Certified bond orders and spin densities of a C₁₁H₁₁ radical with one hexagon in the Hubbard model

The molecule is C₁₁H₁₁, with the SMILES [CH2]C(=C)C=C1C=CC(=C)C=C1. Its 11 carbons, numbered in that order, have one π orbital each, and the 11 bonds are 1–2–3, 4–5–6–7–8–9, 10–11, 2–4, 5–11 and 8–10. The Hamiltonian is H = −t Σ hᵢⱼ + U Σ nᵢ↑nᵢ↓, where hᵢⱼ = Σσ (c†ᵢσ cⱼσ + h.c.) hops along a bond. Here t = 1 and U = 2, so energies are in units of t.

Consider the lowest state of this finite lattice model with 11 π electrons and total spin S = Sᶻ = 1/2, or the equal mixture if there are several. We bound its expectation values of 12 local operators X, such as h₆₇, Sᶻ₁, n₁↑n₁↓ and S₆·S₇. A bond's order is ⟨hᵢⱼ⟩/2.

Bounds are rounded outwards (lower ones down, upper ones up, after a tiny safety margin that can shift even round values). Ratios and percentages come from the printed numbers.

The Hückel levels are ±2.220, ±1.810, ±1.313, ±1, ±0.268 and 0, so 11 free electrons leave an open shell, with one in the orbital at 0. Atom by atom, the frontier orbital is (0.71, 0, −0.71, 0, 0, 0, 0, 0, 0, 0, 0) at 0. A Lanczos vector of spin 1/2 over 213,444 determinants shows that the lowest doublet has ⟨H⟩ ≤ −8.8773, against −8.2831 for the best determinant found, a correlation energy of 0.5942. So that doublet's ⟨X⟩ lies between the least and greatest values over all moments that obey its ceiling on ⟨H⟩, make ⟨A†B⟩ a positive semidefinite matrix, and have ⟨A†Z⟩ = 0 for Z = Σnᵢ − 11 and the total Sᶻ − 1/2 and S⁺. They are also invariant under particle–hole conjugation and the four permutations of the atoms that preserve H. A and B run over 1, cᵢσ, nᵢ, nᵢ↑nᵢ↓, cᵢ↑cᵢ↓ and the spins Sᵢ and the families below, together with adjoints, spin-rotated images and i ↔ j.

level | added | moments | ⟨H⟩ ≥ | room under the ceiling | room/correlation energy | seconds for all X
1 | nᵢ↓cᵢ↑ on the 11 atoms | 362 | −9.4327 | 0.5554 | 93% | 2.7
2 | Sᶻᵢcⱼ↑ + S⁻ᵢcⱼ↓ on the 11 bonds | 675 | −9.1140 | 0.2367 | 40% | 9.9
3 | Sᶻᵢcₖ↑ + S⁻ᵢcₖ↓ on the 14 pairs i, k two bonds apart; c†ⱼ↓cᵢ↑cᵢ↓ on the 11 bonds | 1943 | −8.9893 | 0.1120 | 19% | 98
4 | stationarity conditions, ⟨[H, A†B]⟩ = 0, true of any eigenstate, for A and B of the form cᵢ↑ or nᵢ↓cᵢ↑ | 2019 | −8.9825 | 0.1052 | 18% | 160

Each end of each interval on ⟨X⟩ has its own verified certificate.

X | free electrons | level 1 | level 2 | level 3 | level 4 | symmetry-averaged trial state
h₁₂ | 1.259 | [0.52, 1.42] | [0.74, 1.37] | [0.868, 1.312] | [0.962, 1.241] | 1.156
h₂₄ | 0.888 | [−0.06, 1.70] | [0.29, 1.50] | [0.482, 1.338] | [0.632, 1.158] | 0.877
h₄₅ | 1.359 | [0.03, 1.80] | [0.51, 1.66] | [0.737, 1.547] | [0.856, 1.417] | 1.216
h₅₆ | 0.950 | [0.36, 1.38] | [0.56, 1.28] | [0.670, 1.179] | [0.772, 1.100] | 0.940
h₆₇ | 1.612 | [0.68, 1.81] | [1.03, 1.72] | [1.199, 1.662] | [1.261, 1.578] | 1.470
h₆₇ − h₂₄ | 0.724 | [−0.63, 1.55] | [−0.23, 1.22] | [0.019, 1.042] | [0.207, 0.866] | 0.593
Sᶻ₁ | 0.250 | [−0.24, 0.35] | [−0.15, 0.34] | [−0.011, 0.334] | [0.006, 0.324] | 0.285
Sᶻ₂ | 0.000 | [−0.23, 0.32] | [−0.22, 0.22] | [−0.199, 0.127] | [−0.138, 0.056] | −0.061
n₁↑n₁↓ | 0.188 | [0.01, 0.24] | [0.035, 0.179] | [0.052, 0.154] | [0.070, 0.133] | 0.102
n₅↑n₅↓ | 0.250 | [0.04, 0.38] | [0.096, 0.293] | [0.122, 0.255] | [0.131, 0.228] | 0.192
S₂·S₄ | −0.074 | [−0.67, 0.67] | [−0.42, 0.09] | [−0.320, 0.020] | [−0.286, 0.008] | −0.125
S₆·S₇ | −0.244 | [−0.66, 0.66] | [−0.51, −0.17] | [−0.450, −0.219] | [−0.419, −0.252] | −0.342

Level 2 proves that the interaction lowers ⟨n₁↑n₁↓⟩. Level 3 proves that bond 6–7 has a higher order than 2–4. Level 4 proves that the interaction lowers ⟨S₆·S₇⟩. No level proves that the spin density on atom 2 is negative, as in the trial state. Subtracting level 4's intervals of h₆₇ and h₂₄ would give [0.103, 0.946], 1.28 times as wide as bounding the difference itself. Stationarity narrows the intervals by 8% for Sᶻ₁ up to 40% for Sᶻ₂.

A worse trial state raises the ceiling. At level 3 the interval for h₂₄ then grows like this:

ceiling raised by | room | interval | width/√room
0 | 0.1120 | [0.482, 1.338] | 2.6
0.1 | 0.2120 | [0.309, 1.473] | 2.5
0.3 | 0.4120 | [0.059, 1.646] | 2.5
2 | 2.1120 | [−1.052, 2.001] | 2.1

From the first row to the third, the width goes as the room to the power 0.47, near the ½ expected if the least energy at fixed ⟨X⟩ is quadratic in ⟨X⟩.